Two electrons on a sphere around a magnetic monopole, between two solvable couplings

Two electrons on a sphere that is pierced evenly by one flux quantum have H = ½(π₁² + π₂²) + V, with V = 6/r along the chord r, for unit radius. For a radius of 6 bohr the energy is E/36 hartree. The π are kinetic momenta, every Landau level is kept, and there is no Zeeman term. E is the lowest level with total angular momentum 0, whose states are spatially antisymmetric.

Bounds are rounded outwards (lower ones down, upper ones up), and λ's fraction of the way between the solvable couplings is rounded down. Relative errors come from the printed numbers.

Write the state as f(r) times the free state in the lowest Landau level. On f, H = 1/2 + K + V, and means ⟨…⟩ have the weight r³ on [0, 2]. Here Krᵏ = ¼k(k + 4) rᵏ − k(k + 2) rᵏ⁻². With V = λ/r and ε = E − 1/2, f = Σcₖrᵏ needs k(k + 2)cₖ = λcₖ₋₁ + [¼(k − 2)(k + 2) − ε]cₖ₋₂, with c₀ = 1.

To end at degree 2 the series needs ε = 3, and then c₁ = (1/3)λ, c₂ = −3/8 + (1/24)λ² and c₃ = −(23/360)λ + (1/360)λ³. The largest zero of c₃, λ² = 23, λ ≈ 4.79583, gives the nodeless ground state f ≈ 1 + 1.599r + 0.5833r².

To end at degree 3 the series needs ε = 21/4, and then c₁ = (1/3)λ, c₂ = −21/32 + (1/24)λ², c₃ = −(191/1440)λ + (1/360)λ³ and c₄ = 63/1024 − (163/17280)λ² + (1/8640)λ⁴. The largest zero of c₄, λ² = 163/4 + √1129, λ ≈ 8.62268, gives likewise f ≈ 1 + 2.874r + 2.442r² + 0.6371r³.

ε(λ) is concave, being a minimum of linear functions, and λ = 6 lies at least 0.31466 of the way from 4.79583 to 8.62268, so ε ≥ 3 + 0.31466 × 9/4 ≥ 3.7079. The two exact states, used as trial states, give the tangents 3 + 1.20417 × 0.59907 ≤ 3.7214 and 21/4 − 2.62268 × 0.57897 ≤ 3.7316, whose slopes are their means of 1/r.

At λ = 6 itself, take ε = 3.6, the best from a scan, and stop at degree 3, working with exact coefficients and rounding only for display:
f ≈ 1 + 2r + 1.05r² + (8/75)r³
(K + V − 3.6)f ≈ 0.01000r² + 0.1760r³.
Both are positive, so Barta gives ε ≥ 3.6.
With 4.19 and degree 2:
f ≈ 1 + 2r + 0.97625r²
(K + V − 4.19)f ≈ −0.02250r − 1.162r².
Their signs differ everywhere, so the mean energy is lower and ε ≤ 4.19.

⟨Krᵏ⟩ = 0 and ⟨r⟩ = 8/5 give ⟨r²⟩ = 8/3, ⟨r³⟩ = 32/7, ⟨r⁴⟩ = 8, ⟨r⁵⟩ = 128/9 and ⟨r⁶⟩ = 128/5. So Barta's unrounded f has ⟨f²⟩ ≈ 59.552, mean 3.6 + 0.116649 and variance 0.000563. The series ends at degree 3 with one change of sign at λ ≈ 2.674, where the second level is therefore at least 21/4, and it rises with λ, so Temple subtracts 0.000563/(21/4 − 3.716649).

Against the estimate ε ≈ 3.71651254 from 14 powers:
method | ε | relative error
chord | ≥ 3.7079 | 0.23%
series of degree 3 | ≥ 3.6 | 3.1%
Temple | ≥ 3.71628 | 0.0063%
better tangent | ≤ 3.7214 | 0.13%
series of degree 2 | ≤ 4.19 | 13%
mean of Barta's f | ≤ 3.71665 | 0.0037%
Hence 4.21628 ≤ E ≤ 4.21665.